Sharing the kinetic energy among the terms of the potential 10r³ + r⁴ in four dimensions

In the continuum in four dimensions, H = −∇² + V(r) (ħ = 1, mass ½), with V(r) = 10r³ + r⁴. Bound the lowest level E for ℓ = 0, ℓ = 2 and ℓ = 4 by splitting H into two one-term problems. Errors, in brackets, are relative to the kinetic energy.

Bounds are rounded outwards (lower ones down, upper ones up), and the scaled levels ε are rounded down. Errors come from the printed numbers.

Give each term a share x of T = −∇². The lowest level of a sum is at least the sum of the lowest levels, which by scaling are 10^(2/5) x^(3/5) ε for 10r³ and x^(2/3) ε for r⁴. Each ε is the level for coefficients of unit size. It depends on λ, where the centrifugal term is (λ² − ¼)/r². Validated node counts bound ε from below. The best shares make ⟨T⟩ equal in the pieces' own ground states. Next, λ²/r² can have its own shares y, so that a piece's kinetic part is proportional to x(−d²/dr² − 1/(4r²)) + yλ²/r², and its own λ is λ√(y/x). The best y make the pieces agree on ⟨1/r²⟩ too. Moments are uncertified, as is a piece's slack, which is its energy in the true state minus its lowest level. Errors are measured from the middle of the true level's interval.

For ℓ = 0, λ = 1, and the true level has 12.45977 < E < 12.45978, ⟨T⟩ ≈ 7.56 and ⟨1/r²⟩ ≈ 3.60. With ε = 4.78991 and 5.39422, equal shares give 7.938 + 3.398, or E ≥ 11.33 (15%), and ⟨T⟩ ≈ 9.53 and 4.53. Shares 0.892 and 0.108 give 11.23431 + 1.22333, or E ≥ 12.4576 (0.029%), with ⟨T⟩ ≈ 7.56 and 7.55, and ⟨1/r²⟩ ≈ 3.61 and 3.48. With both kinds of share:
term | x | y | own λ | ε | level | ⟨1/r²⟩
10r³ | 0.89 | 0.899 | 1.0050 | 4.80376 | 11.25163 | 3.60
r⁴ | 0.11 | 0.101 | 0.95822 | 5.25616 | 1.20669 | 3.59
This sums to E ≥ 12.4583 (0.020%), so y removes 32% of the error. The radial function exp(−½(r/b)²) has ⟨H⟩ ≈ 2/b² + 33.2335b³ + 6b⁴. At b = 0.514 that is 7.5701 + 4.5130 + 0.4188, so E ≤ 12.502 (0.56%). The radial function exp(−½(r/b)^2.2) has ⟨H⟩ ≈ 2.3805/b² + 25.4234b³ + 4.138b⁴. At b = 0.561 that is 7.56384 + 4.48872 + 0.40987, so E ≤ 12.4625 (0.036%).

For ℓ = 2, λ = 3, and the true level has 28.00478 < E < 28.00479, ⟨T⟩ ≈ 17.0 and ⟨1/r²⟩ ≈ 1.38. With ε = 10.6924 and 12.8431, equal shares give 17.72 + 8.09, or E ≥ 25.8 (13%), and ⟨T⟩ ≈ 21.3 and 10.8. Shares 0.873 and 0.127 give 24.75619 + 3.24493, or E ≥ 28.0011 (0.022%), with ⟨T⟩ ≈ 17.0 and 17.0, and ⟨1/r²⟩ ≈ 1.38 and 1.35. With both kinds of share:
term | x | y | own λ | ε | level | ⟨1/r²⟩
10r³ | 0.86 | 0.877 | 3.0295 | 10.7847 | 24.74612 | 1.38
r⁴ | 0.14 | 0.123 | 2.8120 | 12.081 | 3.25728 | 1.38
This sums to E ≥ 28.0034 (0.0081%), so y removes 62% of the error. The radial function r² exp(−½(r/b)^2.3) has ⟨H⟩ ≈ 5.521286/b² + 53.5956b³ + 10.3145b⁴. At b = 0.57 that is 16.99380 + 9.92553 + 1.08880, so E ≤ 28.0082 (0.020%).

For ℓ = 4, λ = 5, and the true level has 45.32036 < E < 45.32037, ⟨T⟩ ≈ 27.6 and ⟨1/r²⟩ ≈ 0.901. With ε = 17.2122 and 21.59, equal shares give 28.52 + 13.60, or E ≥ 42.1 (12%), and ⟨T⟩ ≈ 34.2 and 18.1. Shares 0.858 and 0.142 give 39.43926 + 5.87640, or E ≥ 45.3156 (0.017%), with ⟨T⟩ ≈ 27.6 and 27.6, and ⟨1/r²⟩ ≈ 0.903 and 0.889. With both kinds of share:
term | x | y | own λ | ε | level | ⟨1/r²⟩
10r³ | 0.84 | 0.861 | 5.0621 | 17.4224 | 39.41627 | 0.901
r⁴ | 0.16 | 0.139 | 4.6603 | 20.0282 | 5.90276 | 0.900
This sums to E ≥ 45.3190 (0.0049%), so y removes 71% of the error. The radial function r⁴ exp(−½(r/b)^2.3) has ⟨H⟩ ≈ 8.67612/b² + 89.43784b³ + 19.833103b⁴. At b = 0.561 that is 27.56766 + 15.79101 + 1.96446, so E ≤ 45.3232 (0.010%).